Three proposed lower bounds for No⁴⁵⁺

In atomic units and in the continuum, 57 electrons around a fixed charge 102 have H = Σ (pᵢ²/2 − 102/rᵢ) + Σ 1/rᵢⱼ, with 1596 pairs. E is the lowest energy.
Test these claims.
(a) Bazley's projection gives a pair a repulsion of at least 1632/35, from ⟨r₁₂⟩ = 35/1632. With 1596 pairs added to the bare shells, E ≥ −5202·(2 + 8/4 + 18/9 + 29/16) + 1596·1632/35.
(b) The shells up to n hold about 2n³/3 electrons and each full one binds by 102², so E ≥ −102²·85.5^(1/3).
(c) The repulsion is at least the Hartree energy, and so at least its tangent at a cloud with potential 57(1/r − 13/(e^(13r) − 1)), whose self-energy is below 57²·13/7. The screened levels sum to at least −27314, so E ≥ −27314 − 57²·13/7.

Final and intermediate bounds are rounded outwards (lower ones down, upper ones up) unless marked otherwise, with their coefficients rounded in the safe direction. Gaps come from the printed bounds.

1. A trial state. For this bound, take the filling 1s² 2p⁶ 2s² 3d¹⁰ 3s² 3p⁶ 4f¹⁴ 4s² 4p⁶ 4d⁷, which needn't be the atom's own. Average over determinants and drop exchange. By Newton's theorem each pair repels by at most ⟨1/r⟩ of its later member, so each subshell sees a point charge Z* and can be hydrogenic. Within a nodeless one there is a further factor 1 − C(4n, 2n)/16ⁿ, at most 5/8 for 1s, 0.73 for 2p, 0.78 for 3d and 0.81 for 4f. Some combination of hydrogenic 3d and 4d is orthogonal to the 3d already chosen, and serves as 4d with energy at most −Z*²/32; likewise for 2s, 3s, 3p, 4s and 4p.
1s²: Z* = 102 − 5/16 = 101.6875, energy −2·101.6875²/2 ≤ −10340
2p⁶: Z* = 102 − 2 − 2.5·0.73 = 98.175, energy −6·98.175²/8 ≤ −7228
2s²: Z* = 102 − 8 − 0.5 = 93.5, energy −2·93.5²/8 ≤ −2185
3d¹⁰: Z* = 102 − 10 − 4.5·0.78 = 88.49, energy −10·88.49²/18 ≤ −4350
3s²: Z* = 102 − 20 − 0.5 = 81.5, energy −2·81.5²/18 ≤ −738
3p⁶: Z* = 102 − 22 − 2.5 = 77.5, energy −6·77.5²/18 ≤ −2002
4f¹⁴: Z* = 102 − 28 − 6.5·0.81 = 68.735, energy −14·68.735²/32 ≤ −2066
4s²: Z* = 102 − 42 − 0.5 = 59.5, energy −2·59.5²/32 ≤ −221
4p⁶: Z* = 102 − 44 − 2.5 = 55.5, energy −6·55.5²/32 ≤ −577
4d⁷: Z* = 102 − 50 − 3 = 49, energy −7·49²/32 ≤ −525
The sum is −30232, and rounding up, E ≤ −30230.

2. A bound that holds. The bare shells give −5202·(2 + 8/4 + 18/9 + 29/16) ≥ −40650. Let v = δ/(e^(δr) − 1). Lowering the centrifugal 1/r² to v² + δv makes −102v solvable (Eckart), with levels −(102/n − nδ/2)²/2 for all ℓ < n. Once n²δ ≥ 204 a level counts as 0, which is higher. Their filled sum is at least
S = −(102 − δ/2)² − 4(51 − δ)² − 9(34 − 3δ/2)² − (29/2)(51/2 − 2δ)² = −325125/8 + 2907δ − 165δ²/2.
A cloud with potential Q(1/r − v) turns p²/2 − 102/r into Q/102 of the screened operator plus 1 − Q/102 of the bare one, and each is filled separately. The kernel (1 − e^(−μr))/r < 1/r is positive definite, and completing its square about a potential u(r)/r with u(0) = 0 gives Σ 1/rᵢⱼ ≥ Σ u(rᵢ)/rᵢ − ½∫(u′² + u″²/μ²)dr − 57μ/2. For u = Q(1 − rv) the integral term is Q²(δ + δ³/(5μ²))(15 − π²)/36, and (15 − π²)/36 < 1/7. The rows show the best Q from a scan of integers, and one other.
Q = 57, μ = 1.9δ: E ≥ (19/34)S − (15/34)·40650 − (3249/7 + 3249/(35·1.9²) + 57·1.9/2)δ ≥ −40650 + 1080δ − 46.11δ², at least −34330 for δ = 12.
Q = 67, μ = 2.1δ: E ≥ (67/102)S − (35/102)·40650 − (4489/7 + 4489/(35·2.1²) + 57·2.1/2)δ ≥ −40650 + 1179δ − 54.20δ², at least −34240 for δ = 11.

3. The claims.
(a) comes to 33770 (rounded down), and is false: the trial state lies at least 64000 below it. The projection only counts pairs with both electrons in 1s, and at most one of the 1596 is there.
(b) comes to −45840 (rounded down), and is sound. The shells up to n hold n(n + 1)(2n + 1)/3, which is more, so the estimate errs on the safe side: exact filling gives −5202·(2 + 8/4 + 18/9 + 29/16) ≥ −40650.
(c) comes to about −33350, which the bounds here don't decide. The argument fails. The Hartree energy counts 57²/2 pairs where there are 1596, and knows nothing of exchange or correlation. Step 2 pays for that through μ.

Result: −34240 ≤ E ≤ −30230. Relative to the trial state's total binding, 30230, the gaps are 13.3% (Onsager) and 51.6% (claim (b)).